14 spins with all-to-all anisotropic exchange: bounds from sums of squares

14 spins ½ in a fully symmetric state have ferromagnetic couplings along x and antiferromagnetic ones along y, in a field (15, 0, 15). On the 15 states of S = 7, with [S_x, S_y] = iS_z,
H = −3 S_x² + 2 S_y² − 15 S_x − 15 S_z.
Bound the lowest eigenvalue E.

Bounds are rounded outwards (lower ones down, upper ones up). Gaps and percentages come from the printed numbers, unless stated otherwise.

A coherent state along the unit vector n has ⟨S_x²⟩ = 45.5 n_x² + 3.5, so ⟨H⟩ = −136.5 n_x² + 91 n_y² − 105 n_x − 105 n_z − 3.5. At n = (√0.9271, 0, 0.27), E ≤ −259.499. At the unrounded minimum the curvatures of ⟨H⟩/S are 51.657 and 80.600, so harmonic fluctuations would lower its −259.5038 by (√80.600 − √51.657)²/4, to −260.3052 (uncertified). With m the projection on the unrounded best n, the states m = 6 and 5 lie 66.1 and 125 above m = 7, and |⟨7|H|5⟩| ≈ 10.6. Mixing m ≥ 5 gives E ≤ −260.4017, m ≥ 3 gives E ≤ −260.4240 and m ≥ −1 gives E ≤ −260.4249.

Berezin–Lieb. H is an integral over coherent-state projectors, which resolve the identity, of a function found by S_x → 8 n_x and S_x² → 8·8.5 n_x² − 4. So E is at least that function's minimum on the sphere. The function is −204 n_x² + 136 n_y² − 120 n_x − 120 n_z + 4. Adding 265.2 (n² − 1) and completing squares, E ≥ 4 − 265.2 − 60²/61.2 − 60²/265.2 ≥ −333.599.

Real squares. Adding 4.03 times the Casimir S_x² + S_y² + S_z² = 56 gives H + 225.68 = 1.03 S_x² + 6.03 S_y² + 4.03 S_z² − 15 S_x − 15 S_z. Completing each square, E ≥ −225.68 − 7.5²/1.03 − 7.5²/4.03 ≥ −294.250. Equality would need the sharp values S_x ≈ 7.28, S_y = 0 and S_z ≈ 1.86, against ΔS_y ΔS_z ≥ |⟨S_x⟩|/2 ≈ 3.64.

Complex squares are positive too, and bring in the commutators:
A = 0.773 S_x + 0.276 iS_y − 5.1865, A†A = 0.597529 S_x² + 0.076176 S_y² − 8.018329 S_x − 0.213348 S_z + 26.89978225,
B = 3.773 S_z − 4.627 iS_y − 7.362, B†B = 21.409129 S_y² + 14.235529 S_z² − 17.457671 S_x − 55.553652 S_z + 54.199044.
With 3.773 times the Casimir,
H + 211.288 = 0.773 S_x² + 5.773 S_y² + 3.773 S_z² − 15 S_x − 15 S_z = A†A/0.773 + B†B/3.773 + r S_y² − 5.1865²/0.773 − 7.362²/3.773,
where r = 5.773 − 0.276²/0.773 − 4.627²/3.773 ≈ 0.00016 > 0. So E ≥ −211.288 − 5.1865²/0.773 − 7.362²/3.773 ≥ −260.453.

Diagonalization gives E ≤ −260.424987, which is about 0.921 below the best coherent state's −259.5038. Gaps are shares of that 0.921. The ground state's unrounded moments give ⟨A†A/0.773⟩ ≈ 0.025, ⟨B†B/3.773⟩ ≈ 0.0015 and ⟨r S_y²⟩ ≈ 0.00043. The harmonic estimate is too high by 13%. The best sums of squares of polynomials of degree d in the spin give these bounds, beside the (uncertified) moments of their dual solutions. Each row has its own certificate, which isn't printed, so d = 1 can beat the rounded squares above.
d | operators | E ≥ | gap | ⟨S_x²⟩ | ⟨S_y²⟩ | ⟨S_z²⟩ | ⟨S_x⟩ | ⟨S_z⟩ | time
1 | 4 | −260.451747 | 2.9% | 45.34 | 2.73 | 7.92 | 6.71 | 1.95 | 30 ms
2 | 9 | −260.424998 | 0.0012% | 45.36 | 2.75 | 7.89 | 6.71 | 1.95 | 80 ms
exact | – | −260.424988 | – | 45.36 | 2.75 | 7.89 | 6.71 | 1.95 | –

For other spins, with the linear terms multiplied by S/7, the energy, that scale and each method's gap are below. The row S = 7 uses the figures above, and the others unrounded ones.
S | E ≤ | scale | Berezin–Lieb | real squares | d = 1 | d = 2
7/2 | −63.836 | 0.502 | 7683% | 3336% | 4.5% | 0.034%
7 | −260.424 | 0.921 | 7945% | 3673% | 2.9% | 0.0012%
14 | −1052.248 | 1.78 | 8018% | 3829% | 1.6% | ≤0.01%
28 | −4230.413 | 3.49 | 8043% | 3905% | 0.83% | ≤0.01%